Ground state of 22 particles with the inverse-cube repulsion 1/r³ on a cone

22 identical classical particles lie on the cone z = 2ρ, ρ ≤ 1 (ρ is the distance from the z axis). Each of the 231 pairs adds v = 1/r³, with r the straight-line distance. Enclose the lowest energy E₀ over all configurations.

Bounds are rounded outwards (lower ones down, upper ones up). Gaps come from the printed bounds.

The tangent in r² at r = 1.81 gives v ≥ 0.4216 − 0.077215r² (rounded outwards). All points lie in a ball of squared radius 1.5625, so Σ_pairs r² ≤ 756.25, and E₀ ≥ 38. A regular 22-gon at ρ = 1 has the distances 0.285, 0.563, 0.831, 1.081, 1.31, 1.511, 1.683, 1.819, 1.919, 1.98, 2. Unrounded, they give v = 43.37, 5.590, 1.744, 0.7910, 0.4451, 0.2896, 0.2100, 0.1661, 0.1415, 0.1289, 0.1250, so E₀ ≤ 1165.

The best of 600 numerical descents (point group Cs), with its particles grouped by place on the meridian, and with distances and energies from the unrounded positions:
particles | ρ | z | azimuths φ (°) | nearest r | Σv within
1 | 0 | 0 | – | 0.599 | 0
1 | 0.268 | 0.536 | 0 | 0.599 | 0
1 | 0.348 | 0.696 | 180 | 0.636 | 0
2 | 0.457 | 0.913 | 84 276 | 0.63 | 1.34
6 | 0.65 to 0.72 | 1.3 to 1.44 | 0 56 122 180 238 304 | 0.64 to 0.68 | 22.06
11 | 1 | 2 | 0 32 66 98 131 164 196 229 262 294 328 | 0.56 | 76.65
Pairs between rows add 133.67. The total, verified and rounded up, gives E₀ ≤ 233.72.

Let K(x, x′) = Σ_m K_m(s, s′) cos m(φ − φ′), s being the place on the meridian. If each K_m is a positive semidefinite form in a few functions of s, then Σ_ij K, with i = j included, is a sum of squares. Subtracting it and sharing the one-body terms among the pairs gives E₀ ≥ 231 min [v − 2K(x, x′) + W(x) + W(x′)] with W = −K(x, x)/21. With functions adapted to the trial configuration above, a semidefinite program picks K at sampled positions, and the minimum is then bounded rigorously on small cells that cover all positions. Its dual, the relaxed optimum, is a pair distribution that no configuration need have. The table gives its (uncertified) particle count and mean z in zones cut midway between the rows above. Gaps are relative to 22a|v′(a)| = 338, with a = 0.580 the median nearest distance.
functions for m = 0, 1, … | relaxed optimum | lower bound | gap | seconds
5 2 1 1 | 1.3 at ≈0, 0.17 at 0.42, 0.19 at 0.72, 3.8 at 1.01, 1.21 at 1.19, 15.33 at 1.99 | 131 | 30% | 4.2
6 4 3 2 1 | 1.25 at ≈0, 0.67 at 0.56, 1.49 at 0.75, 0.23 at 0.91, 4.7 at 1.28, 13.66 at 2 | 183.2 | 15% | 4.3
8 6 5 4 3 2 1 1 | 1.03 at ≈0, 0.73 at 0.54, 1.15 at 0.68, 1.82 at 0.9, 5.96 at 1.38, 11.31 at 2 | 224.00 | 2.9% | 4.6
11 9 8 6 5 5 4 3 2 1 1 1 | 1 at ≈0, 0.96 at 0.51, 0.88 at 0.69, 2.52 at 0.92, 6.21 at 1.42, 10.43 at 2 | 231.79 | 0.57% | 11
13 12 11 10 9 7 7 6 5 4 3 3 2 1 1 1 | 1 at ≈0, 1.02 at 0.52, 0.99 at 0.71, 2.18 at 0.93, 6.25 at 1.41, 10.56 at 2 | 232.36 | 0.40% | 31

A harmonic costs nothing on a thin ring where its own sum vanishes. On the trial's largest row, the unrounded angles give Σ_ij cos m(φ − φ′) = 0.0002, 0.001, 0.0006, 0.003, 0.004, 0.01, 0.01, 0.004, 0.02, 0.02, 120.78, 0.03, 0.05, 0.01 for m = 1 to 14. Of the best kernel's gap of 1.36 (with shares from unrounded values), 30% is the trial's Σ_ij K, led by m = 0 (17%) and m = 10 (3%). Passing from sampled positions to whole cells loses 40%, and the rest is pairs above the minimum.

The number n of particles with z < 1.75 is 11 in the trial and 11.44 in the best kernel's relaxed optimum. Once n is fixed, pairs with two, one or no particles there can have separate minima. For n = 11 a new kernel gives 55 × 0.787593 + 121 × 1.048269 + 55 × 1.147676 ≥ 233.28. One more kernel is made for n = 0 to 10 together and one for n = 12 to 22 together (77 s in all), and each n takes the best bound from any kernel, the earlier ones included:
n | E, at least
0 to 8 | 261.19
9 | 250.75
10 | 240.30
11 | 233.28
12 | 233.13
13 | 235.98
14 to 22 | 238.67
Bounds above 233.72 rule out all but n = 11 and 12 for a ground state. In all, 233.13 ≤ E₀ ≤ 233.72, a gap of 0.17% against the tangent's 58%.